Two-mode Dicke model of 2 + 20 qubits with a diamagnetic term and a direct dipole coupling

Qubits with Pauli matrices X, Y, Z form groups of N = 2 and 20, and Σₛ sums over group s. They couple to two untruncated modes through q = a + a†, q′ = b + b† and yₛ = ΣₛXᵢ/√Nₛ. In units of a's quantum,
H = a†a + 4b†b + 0.25Σ₁Zᵢ + 2Σ₂Zᵢ + 0.25q² + 0.4qy₁ + 0.2qy₂ − 0.2q′y₁ + 0.5q′y₂ + 0.5y₁y₂.
Enclose the ground energy E over all spin sectors, and ⟨q²⟩.

Bounds are rounded outwards (lower ones down, upper ones up), and product states' energies are rounded up. Gaps come from the printed numbers.

With |A|² = A†A, a†a = |a − a†|²/4 + q²/4 − 1/2, so the commuting coordinates x = (q, q′, y₁, y₂) have the potential xᵀKx/4, with K = [2, 0, 0.8, 0.4; 0, 4, −0.4, 1; 0.8, −0.4, 0, 1; 0.4, 1, 1, 0]. The qubits' splittings are Δ = 0.5, 4. If each group were an oscillator (Holstein–Primakoff), the squared frequencies would be the eigenvalues of diag(1, 4, 0.5, 4)(K + diag(0, 0, 0.5, 4)), so z⁴ − 34.25z³ + 309.22z² − 488.48z − 23.6672 = 0 and z ≈ −0.0470, 2.06, 12.2, 20.0. A negative root means that ⟨X⟩ = 0 is unstable at large N, so there is no estimate. A product state with ⟨X⟩ = 0.554, −0.045, and each mode in its best Gaussian state, gives E ≤ −40.3013. Ritz's method on 19488 permutation-symmetric states about ⟨X⟩ = 0 gives E ≤ −40.4763, a gain of C ≈ 0.175.

From below, subtract |A|²/4 for one operator A on each mode and each qubit, as if the ground state were a Gaussian in x.
For a: A = (a − a†) + 1.38q + 0.42y₁ + 0.07y₂. Its commutator leaves (1.38 − 1)/2 = 0.19.
For b: A = 2(b − b†) − 0.01q + 1.98q′ − 0.24y₁ + 0.26y₂. Its commutator leaves (3.96 − 4)/2 = −0.02.
For a qubit of group 1: A = −icY + 0.9(X − y₁/√2) + (0.26q − 0.07q′ + 0.58y₁ + 0.15y₂)/√2. Its own X has the weight 0.9 + (0.58 − 0.9)/2 = 0.74, so c = 0.5/0.74 ≈ 0.67568 makes the commutator supply 0.25Z. In the sum over the group, Σ(X − y/√N)² = N − y² and its cross terms cancel, so the group costs 2(c² + 0.9²)/4 ≤ 0.6333.
For a qubit of group 2: A = −icY + 2.01(X − y₂/√20) + (0.14q + 0.25q′ + 0.48y₁ + 1.98y₂)/√20. Its own X has the weight 2.01 + (1.98 − 2.01)/20 = 2.0085, so c = 4/2.0085 ≈ 1.991536, and the cost is 20(c² + 2.01²)/4 ≤ 40.0316.
Let W's rows be the linear forms in x that end each A. What is left of K is
K + diag(0, 0, 0.9², 2.01²) − WᵀW = [0.0083, 0.003, 0, −0.0102; 0.003, 0.0122, −0.0042, 0.0007; 0, −0.0042, 0.0092, −0.0044; −0.0102, 0.0007, −0.0044, 0.0247].
That is positive semidefinite, with the nonzero pivots 0.0083, 0.011, 0.0076, 0.0094, so E ≥ 0.19 − 0.02 − 0.6333 − 40.0316 = −40.4949.

With more digits, and with parts of W left out:
restriction | lower bound | gap/C | time
no x in the modes' A (adiabatic) | −43.060 | 15 | 10 ms
W diagonal | −41.958 | 8.5 | 10 ms
no q or q′ in the qubits' A | −40.543 | 0.38 | 10 ms
no y in the modes' A | −40.795 | 1.8 | 10 ms
no restriction | −40.4794 | 0.018 | 10 ms

Re-optimized squares give H + 0.05q² ≥ −40.4389 and H − 0.05q² ≥ −40.5229. Subtracting E ≤ −40.4763 and dividing shows 0.748 ≤ ⟨q²⟩ ≤ 0.932 in the ground state, where a's vacuum has 1.

With one thing changed, and C taken afresh in each row:
change | product state's ⟨X⟩ | its energy | oscillator estimate | E | gap/C
mode–qubit couplings × 0.25 | 0, 0 | −40.29289 | −40.36782 | [−40.35977, −40.35950] | 0.0041
× 0.5 | 0, 0 | −40.29289 | −40.39696 | [−40.38216, −40.38162] | 0.0061
× 0.75 | 0, 0 | −40.2928 | −40.4621 | [−40.4212, −40.4198] | 0.011
× 1.5 | 0.877, −0.073 | −40.432 | unstable | [−40.670, −40.656] | 0.063
× 2 | 0.953, −0.085 | −40.695 | unstable | [−40.984, −40.953] | 0.12
each N × 4 | 0.554, −0.045 | −161.826 | unstable | [−162.038, −162.026] | 0.060
each N × 20 | 0.554, −0.045 | −809.961 | unstable | [−810.187, −810.136] | 0.29